Sums of squares for a spin-½ chain with XIZ, ZIX, XX and Z terms

Each site n ∈ ℤ has a spin ½, with Pauli matrices Xₙ, Yₙ, Zₙ, and

H = Σₙ [−XₙZₙ₊₂ − ZₙXₙ₊₂ − XₙXₙ₊₁ + 0.25 Zₙ].

Bound the ground-state energy per site, e, by writing H as a constant plus squares.

Bounds are rounded outwards (lower ones down, upper ones up). Gaps come from the printed numbers, unless stated otherwise.

Term by term, e ≥ −3.25. Anticommuting terms do better, with a term shared among its translates where that helps: (−0.5X₁Z₃ − 0.5X₃Z₅)² = 0.5 and (−Z₁X₃ − X₁X₂)² = 2, which leaves 0.25Z₁, so e ≥ −0.25 − √0.5 − √2 ≥ −2.372.

A square A†A has a nonnegative mean, and a Pauli string's lies in [−1, 1]. Write ≃ for equality once summed over translates.
A = 12 − Z₃ − 5X₂X₃ − 5X₃X₄ − 10X₁Z₃ has A†A = 295 + 20X₁ − 24Z₃ − 120X₂X₃ − 120X₃X₄ − 240X₁Z₃ + 50X₂X₄ ≃ 295 + 20X₁ − 24Z₁ − 240X₁X₂ + 50X₁X₃ − 240X₁Z₃.
B = 11 + 3iY₁ + 4Z₃ − 9Z₁X₃ − 3Z₃X₅ has B†B = 236 + 88Z₃ − 24X₅ − 54X₁X₃ − 198Z₁X₃ − 66Z₃X₅ ≃ 236 − 24X₁ + 88Z₁ − 54X₁X₃ − 264Z₁X₃.
The summand of H is then ≃ 0.00417 A†A + 0.00379 B†B − 2.12459 + 0.00756 X₁ + 0.01656 Z₁ + 0.0008 X₁X₂ − 0.00384 X₁X₃ + 0.0008 X₁Z₃ + 0.00056 Z₁X₃, so e ≥ −2.15471, after subtracting the sizes of the leftover strings.

A better choice:
C = 7 − iY₁ − iY₂ − 2X₂X₃ − 2X₃X₄ − 5X₁Z₃ − 2X₃Z₅ has C†C = 88 + 2Y₁Y₂ − 28X₂X₃ − 4Z₂X₃ − 28X₃X₄ + 8X₄Z₅ − 70X₁Z₃ − 10Z₁Z₃ + 8X₂X₄ − 28X₃Z₅ + 8X₂Z₅ ≃ 88 − 56X₁X₂ + 8X₁Z₂ + 2Y₁Y₂ − 4Z₁X₂ + 8X₁X₃ − 98X₁Z₃ − 10Z₁Z₃ + 8X₁Z₄.
D = 12 + 3iY₁ − 2iY₂ + iY₃ + 3Z₃ − 5X₂X₃ − 6Z₁X₃ − 6Z₃X₅ has D†D = 264 + 6X₃ + 72Z₃ − 36X₅ − 12Y₁Y₂ + 60Z₁X₂ − 120X₂X₃ + 10X₂Z₃ − 4Y₂Y₃ − 20Z₂X₃ − 36X₁X₃ + 6Y₁Y₃ − 144Z₁X₃ + 12Z₁Z₃ − 12X₃X₅ − 144Z₃X₅ ≃ 264 − 30X₁ + 72Z₁ − 120X₁X₂ + 10X₁Z₂ − 16Y₁Y₂ + 40Z₁X₂ − 48X₁X₃ + 6Y₁Y₃ − 288Z₁X₃ + 12Z₁Z₃.
E = 3Y₁ + 7Y₂ − 7iZ₂ − 8iX₁X₂ − 3iX₂X₃ + 5iX₂Z₄ − 2iZ₂X₄ has E†E = 209 + 98X₂ + 28X₄ − 112X₁Z₂ + 42Y₁Y₂ − 48Z₁X₂ − 42Z₂X₃ − 30X₃Z₄ + 48X₁X₃ + 28X₂X₄ − 20Y₂Y₄ + 70Z₂Z₄ − 80X₁Z₄ ≃ 209 + 126X₁ − 142X₁Z₂ + 42Y₁Y₂ − 90Z₁X₂ + 76X₁X₃ − 20Y₁Y₃ + 70Z₁Z₃ − 80X₁Z₄.
The summand of H is then ≃ 0.0102 C†C + 0.00347 D†D + 0.00083 E†E − 1.98715 − 0.00048 X₁ + 0.00016 Z₁ − 0.0124 X₁X₂ + 0.00156 X₁Z₂ + 0.00026 Y₁Y₂ − 0.0233 Z₁X₂ + 0.02188 X₁X₃ − 0.0004 X₁Z₃ − 0.00422 Y₁Y₃ − 0.00064 Z₁X₃ + 0.00226 Z₁Z₃ − 0.0152 X₁Z₄, so e ≥ −2.06991, after subtracting the sizes of the leftover strings.

Matrix-product states of bond dimension χ give e ≤ −1.808 (χ = 2), −1.8593 (χ = 4) and −1.8595 (χ = 8 to 32). From its unrounded means, the best has ⟨C†C⟩ = 6.9, ⟨D†D⟩ = 13 and ⟨E†E⟩ = 30. With their weights these contribute 0.070 + 0.045 + 0.025 = 0.140 to its excess of about 0.210 over −2.06991, and the leftover strings the rest. The best product state found has −1.7544, which puts the correlation energy at about 0.1051. Gaps to −1.8595 below are fractions of that.

A semidefinite program finds the best squares built from all strings, of limited length, in a window of sites, with leftover terms of H bounded by their size:

most factors | most sites spanned | window | strings | e ≥ | gap | time
1 | 1 | 4 | 13 | −2.592 | 697% | 0.02 s
1 | 1 | 12 | 37 | −2.590 | 695% | 0.04 s
2 | 2 | 4 | 40 | −2.171 | 296% | 0.03 s
2 | 2 | 10 | 112 | −2.114 | 242% | 0.4 s
2 | 3 | 6 | 100 | −1.881 | 20% | 0.3 s
3 | 3 | 4 | 112 | −2.171 | 296% | 0.2 s
3 | 3 | 6 | 208 | −1.878 | 18% | 3 s
2 | 3 | 10 | 184 | −1.8637 | 4.0% | 3 s

So −1.8637 ≤ e ≤ −1.8595. The lower bound comes from the row (2, 3, 10), by a separate certificate that is not printed. The row (2, 3, 6) falls from −1.881 to −1.885 when the squares may not use Xₙ anywhere, −1.884 without Zₙ, −1.882 without Yₙ, −1.882 without the identity, −1.882 without XₙZₙ₊₂ and −1.882 without ZₙXₙ₊₂. Dropping ZₙYₙ₊₂ or YₙZₙ₊₂ alone widens its unrounded gap by under 3%. Other strings, which it uses no more than these, were not tested.

uncertified mean | best row's optimum | trial state
XₙZₙ₊₂ | 0.565 | 0.558
ZₙXₙ₊₂ | 0.565 | 0.558
XₙXₙ₊₁ | 0.595 | 0.603
Zₙ | −0.554 | −0.568
Xₙ | −0.739 | −0.762
XₙZₙ₊₁ | 0.409 | 0.415
YₙYₙ₊₁ | −0.054 | −0.051
ZₙXₙ₊₁ | 0.409 | 0.415
XₙXₙ₊₂ | 0.513 | 0.527